Delsarte–Yudin and Cohn–Woo three-point bounds for 43 particles on the sphere S⁶ with the Yukawa repulsion exp(−2r)/r

N = 43 classical particles lie on the unit sphere in ℝ⁷, and r is the chord between two. The energy E sums exp(−2r)/r over all 903 pairs, and E₀ is its minimum.

Bounds are rounded outwards (lower ones down, upper ones up). The percentages that pairs and triples leave or close come from the printed bounds.

Write exp(−2r)/r as f(t), with t = x·y = 1 − r²/2. The zonal polynomials of S⁶ are P₁ = t, P₂ = (7t² − 1)/6, P₃ = (3t³ − t)/2, P₄ = (33t⁴ − 18t² + 1)/16, P₅ = (143t⁵ − 110t³ + 15t)/48, … By the addition theorem, each structure factor S_k = 1 + (2/43) Σ_pairs P_k(t) is a sum of squares. For h = Σ c_k P_k,
E = 924.5 c₀ − 21.5 h(1) + Σ_pairs (f − h) + 21.5 Σ_(k≥1) c_k S_k,
so E₀ ≥ 924.5 c₀ − 21.5 h(1) if h ≤ f and c₁, c₂, … ≥ 0.

Where should h touch f? The uniform moments are ⟨t^j⟩ = 0, 1/7, 0, 1/21, 0, … If S₁ to S_m vanished, a particle's 42 partners would have Σ t^j = 43⟨t^j⟩ − 1 = −1, 36/7, −1, 22/21, −1, … up to j = m. Rule m, the Gauss or Radau quadrature for these sums, puts w partners at each root t of a polynomial. As f's derivatives are nonnegative, its Hermite interpolant there is an h ≤ f. Each has c_k ≥ 0, and proves E₀ ≥ 21.5 Σ w f. The last column is the rule's own 1 + Σ w P_(m+1)(t), which no real configuration can make negative. All entries are calculated from the unrounded t and w.
m | polynomial | t (w) | f(t) | lower bound | S_(m+1)
1 | 42t + 1 | −0.024 (42) | 0.03995 | 36.0 | −6.0
2 | (t + 1)(287t − 29) | −1 (4.76), 0.101 (37.24) | 0.009158, 0.05105 | 41.80 | −5.6
3 | 245t² + 42t − 29 | −0.440 (17.33), 0.269 (24.67) | 0.01977, 0.07364 | 46.424 | −0.55
4 | (t + 1)(261t² + 26t − 29) | −1 (0.48), −0.387 (18.47), 0.287 (23.05) | 0.009158, 0.02147, 0.07690 | 46.738 | 1.2
At m = 5, 24t³ + 63t² + 6t − 7 has a root outside (−1, 1). Rule 4 has S₆ = 2.8, S₇ = −0.0089, S₈ = 0.77, S₉ = 0.78, S₁₀ = 1.7. Imposing S_k ≥ 0 up to k = 18 gives 46.738.

For an explicit h of degree 4, round the nodes to −1, −0.4, −0.4, 0.3, 0.3 (doubled where h is tangent). Calculated unrounded and shown to 6 decimals, f's divided differences are
order 0: 0.009158, 0.021037, 0.021037, 0.079288, 0.079288
order 1: 0.019799, 0.032658, 0.083215, 0.190656
order 2: 0.021431, 0.072224, 0.153486
order 3: 0.039072, 0.116088
order 4: 0.059244
h = 0.009158 + 0.019799(t + 1) + 0.021431(t + 1)(t + 0.4) + 0.039072(t + 1)(t + 0.4)² + 0.059244(t + 1)(t + 0.4)²(t − 0.3)
= 0.040937 + 0.079729t + 0.116643t² + 0.127937t³ + 0.059244t⁴
= 0.060422 + 0.122374 P₁ + 0.127678 P₂ + 0.085291 P₃ + 0.028724 P₄.
Here f − h = (t + 1)(t + 0.4)²(t − 0.3)² f⁽⁵⁾(ξ)/120 ≥ 0, h(1) = 0.424489 and E₀ ≥ 46.73.

Could real particles follow rule 4? Call its shells A, B, C. The polynomials ℓ_a = Σ ℓ_ak P_k that are 1 on shell a and 0 on the others are 0.0402 + 0.1262 P₁ + 1.086 P₂, 0.3493 − 1.7246 P₁ − 2.0739 P₂, 0.6105 + 1.5983 P₁ + 0.9879 P₂. Sums of their products would be uniform averages, so a pair in shell c, at t, would carry 43 Σ ℓ_ak ℓ_bk P_k(t)/n_k − ℓ_a(1)δ_bc − ℓ_b(1)δ_ac triangles with the other sides a and b, where n_k = 1, 7, 27 counts harmonics. The table uses the unrounded t and ℓ, and takes each triangle on one of its sides.
ab on c | Gram determinant | count
AA on A | −4 | −0.655
AB on A | −1.923 | 1.803
AC on A | −0.508 | −1.671
BB on A | −0.599 | −6.173
BC on A | −0.01 | 22.839
CC on A | −0.33 | 1.887
BB on B | 0.435 | 5.132
BC on B | 0.704 | 12.497
CC on B | 0.622 | 9.967
CC on C | 0.8 | 14.03
The count is negative for AA on A, AC on A and BB on A. The count is positive, although a negative determinant forbids the triangle, for AB on A, BC on A and CC on A.

For three distinct particles x, y, z let u = x·y, v = x·z, p = y·z − uv and q = (1 − u²)(1 − v²). The zonal polynomials of the azimuths about x become Q₀ = 1, Q₁ = p, Q₂ = (6p² − q)/5, Q₃ = (8p³ − 3pq)/5, Q₄ = (80p⁴ − 48p²q + 3q²)/35, Q₅ = (24p⁵ − 20p³q + 3pq²)/7, … Averaged over triples, M_k[i, j] = 41⟨u^i v^j Q_k⟩ + ⟨u^(i+j) (1 − u²)^k⟩ is positive semidefinite, by the same addition theorem, and the Gram determinant requires q ≥ p². A semidefinite program adds this up to total degree D, and interval arithmetic verifies its bound.
D | moments | nearest shells t (w) with w > 0.06, uncertified | lower bound | seconds
8 | 40 | −1 (0.3), −0.86 (0.4), −0.38 (18.3), 0.29 (22.9), 0.55 (0.1) | 46.779 | 0.5
10 | 66 | −1 (0.2), −0.83 (0.8), −0.39 (16.1), −0.2 (2.5), 0.29 (22.4) | 46.819 | 1.6
12 | 101 | …, −0.85 (0.2), −0.56 (4.5), −0.32 (14.6), 0.12 (1.4), 0.3 (21.1) | 46.842 | 3.6
14 | 146 | …, −0.6 (2.8), −0.36 (14.8), −0.1 (1.8), 0.18 (3.3), 0.31 (19) | 46.858 | 13
16 | 203 | …, −0.41 (6), −0.3 (10.2), 0.07 (1), 0.26 (11.1), 0.33 (10.7) | 46.861 | 29

The best of 1000 numerical descents has, numerically, 12 kinds of site, with t from −0.824 to 0.446. Its verified energy gives 46.861 ≤ E₀ ≤ 47.028. Random positions average 61.16, so the correlation energy (the amount that the upper bound saves) is 14.13. Pairs alone leave 2.1% of the correlation energy. Triples close 14.1% of that at D = 8, 27.9% at D = 10, 35.9% at D = 12, 41.4% at D = 14 and 42.4% at D = 16, leaving 1.2%.

At D = 10 the gain over pairs (uncertified) falls to 82% without M₀, 19% without M₁, 45% without M₂ and 33% without M₃. It stays above 95% without any one of q ≥ p², M₄ and M₅. At D = 16, S₁ to S₈ are 0, 0.00053, 0, 0.043, 1.4, 2.2, 0.47, 0.68 in the relaxed optimum (where 0 means under 10⁻⁴) and 2.0×10⁻⁶, 0.0016, 0.0079, 0.064, 1.7, 1.7, 0.81, 0.65 in the trial. On the trial, the certificate's slack comes from penalized triangles (34%), M₃ (30%), M₂ (16%), M₄ (8%), M₀ (6%), M₁ (6%) and smaller terms (under 1%). No pair's slack can exceed the gap, so interval bounds on it show that a ground state has every r ≥ 0.32.